Rydberg blockade on a 6×3 array, at detuning Δ = 0.5

18 atoms sit on a square grid of spacing 1:
  1  2  3
  4  5  6
  7  8  9
 10 11 12
 13 14 15
 16 17 18
A radius of 2.1 blockades 65 pairs. No such pair may be doubly excited. In units of half the Rabi frequency, H = −Σ σˣᵢ − Δk on the allowed configurations, where k counts excited atoms and Δ = 0.5. Bound the lowest energy E₀.

Bounds, including those on Hψ/ψ, ⟨k⟩ and the cliques' levels, are rounded outwards (lower ones down, upper ones up). Widths come from the printed bounds.

Keeping the blockade only inside the cliques {1,2,3,5}, {4,7,8,10}, {6,9,12}, {11,13,14,15,17}, {16,18} enlarges the space, which can only lower the energy. Each clique is then a superatom whose drive grows as √size, with lowest level −(0.5 + √(0.25 + 4×5))/2 = −2.5, −(0.5 + √(0.25 + 4×4))/2 > −2.266, −(0.5 + √(0.25 + 4×3))/2 = −2 and −(0.5 + √(0.25 + 4×2))/2 > −1.687, so E₀ ≥ −2.5 − 2×2.266 − 2 − 1.687 = −10.719.

Off-diagonal elements are ≤ 0, so E₀ ≥ min Hψ/ψ for any ψ > 0 (Barta). The N(k) configurations with k excitations leave at most F(k) atoms free to be excited. Take ψ = 0.53ᵏ. Then Hψ/ψ (last column) is lowest for an excited set that leaves the most free:
k | N | such a set | its free atoms | F | −k/0.53 − 0.5k − 0.53F ≥
0 | 1 | {} | {1…18} | 18 | −9.54
1 | 18 | {1} | {6,8…18} | 12 | −8.75
2 | 88 | {1,6} | {10,11,13…18} | 8 | −9.02
3 | 120 | {1,6,10} | {15,17,18} | 3 | −8.76
4 | 32 | {1,6,10,15} | {} | 0 | −9.55
So this ψ gives E₀ ≥ −9.55. From above, ψ = 0.5ᵏ weights the rows by N×0.25ᵏ ≈ 1, 4.50, 5.50, 1.88, 0.125. The unrounded weights give ⟨k⟩ ≥ 1.663, so E₀ ≤ −(0.5 + 2/0.5)⟨k⟩ ≤ −7.48.

Now let ψ be any function of k. Barta gives E₀ ≥ −8.94 if every ratio r(k) = ψ(k+1)/ψ(k) has F(k)r(k) ≤ 8.94 − 0.5k − k/r(k−1). Rounding each down:
  r(0) = 8.94/18 → 0.4966
  r(1) = (8.94 − 0.5 − 1/0.4966)/12 → 0.5355
  r(2) = (8.94 − 1 − 2/0.5355)/8 → 0.5256
  r(3) = (8.94 − 1.5 − 3/0.5256)/3 → 0.5774
and finally 8.94 − 2 − 4/0.5774 ≈ 0.012 ≥ 0. This is a tridiagonal eigenproblem with squared off-diagonals (k+1)F(k) = 18, 24, 24, 12. Rayleigh's upper bound replaces F(k) by its mean (k+1)N(k+1)/N(k), giving 18, 2²×88/18 ≈ 19.6, 3²×120/88 ≈ 12.3, 4²×32/120 ≈ 4.27.

Or each excited atom brings its own factor:
atoms | neighbours | factor | true occupation ≈
1, 3, 16, 18 | 1: {2,3,4,5,7} | 0.58 | 0.16
2, 17 | 2: {1,3,4,5,6,8} | 0.58 | 0.09
4, 6, 13, 15 | 4: {1,2,5,6,7,8,10} | 0.55 | 0.10
7, 9, 10, 12 | 7: {1,4,5,8,9,10,11,13} | 0.53 | 0.09
5, 14 | 5: {1,2,3,4,6,7,8,9,11} | 0.25 | 0.03
8, 11 | 8: {2,4,5,6,7,9,10,11,12,14} | 0.5 | 0.05
Of the 259 configurations, none is worse than the first of these three:
  none excited, all free: −6×0.58 − 4×0.55 − 2×0.25 − 4×0.53 − 2×0.5 ≥ −9.300
  {3,4,11,16} excited, none free: −2 − 2/0.58 − 1/0.55 − 1/0.5 ≥ −9.267
  {3,4,12,13} excited, none free: −2 − 1/0.58 − 2/0.55 − 1/0.53 ≥ −9.248
So E₀ ≥ −9.300, against −9.55 with one factor.

Barta's and Rayleigh's bounds, each optimized separately, with parameters counted after symmetry and widths relative to the 5.685 that driving provably gains below −2:
  ψ(k), from the two tridiagonal eigenvalues (4 parameters): [−8.9389, −7.5369], 25%
  a factor per excited atom (6 parameters): [−9.2686, −7.6071], 29%
  × a function of k (9 parameters): [−8.5467, −7.6402], 16%
  × a factor per free atom (15 parameters): [−7.8501, −7.6806], 3.0%
  × pair factors at distance 2 in the blockade graph (31 parameters): [−7.7594, −7.6822], 1.4%
  eigenvector (all 259 configurations): [−7.6851, −7.6850]

Elsewhere ψ(k) gives [−3.53, −3.30] at Δ = −4, [−7.95, −6.76] at Δ = 0, [−12.61, −10.70] at Δ = 2 and [−80.60, −80.21] at Δ = 20. For large Δ the ends approach −4Δ − 12/Δ and −4Δ − 4.27/Δ.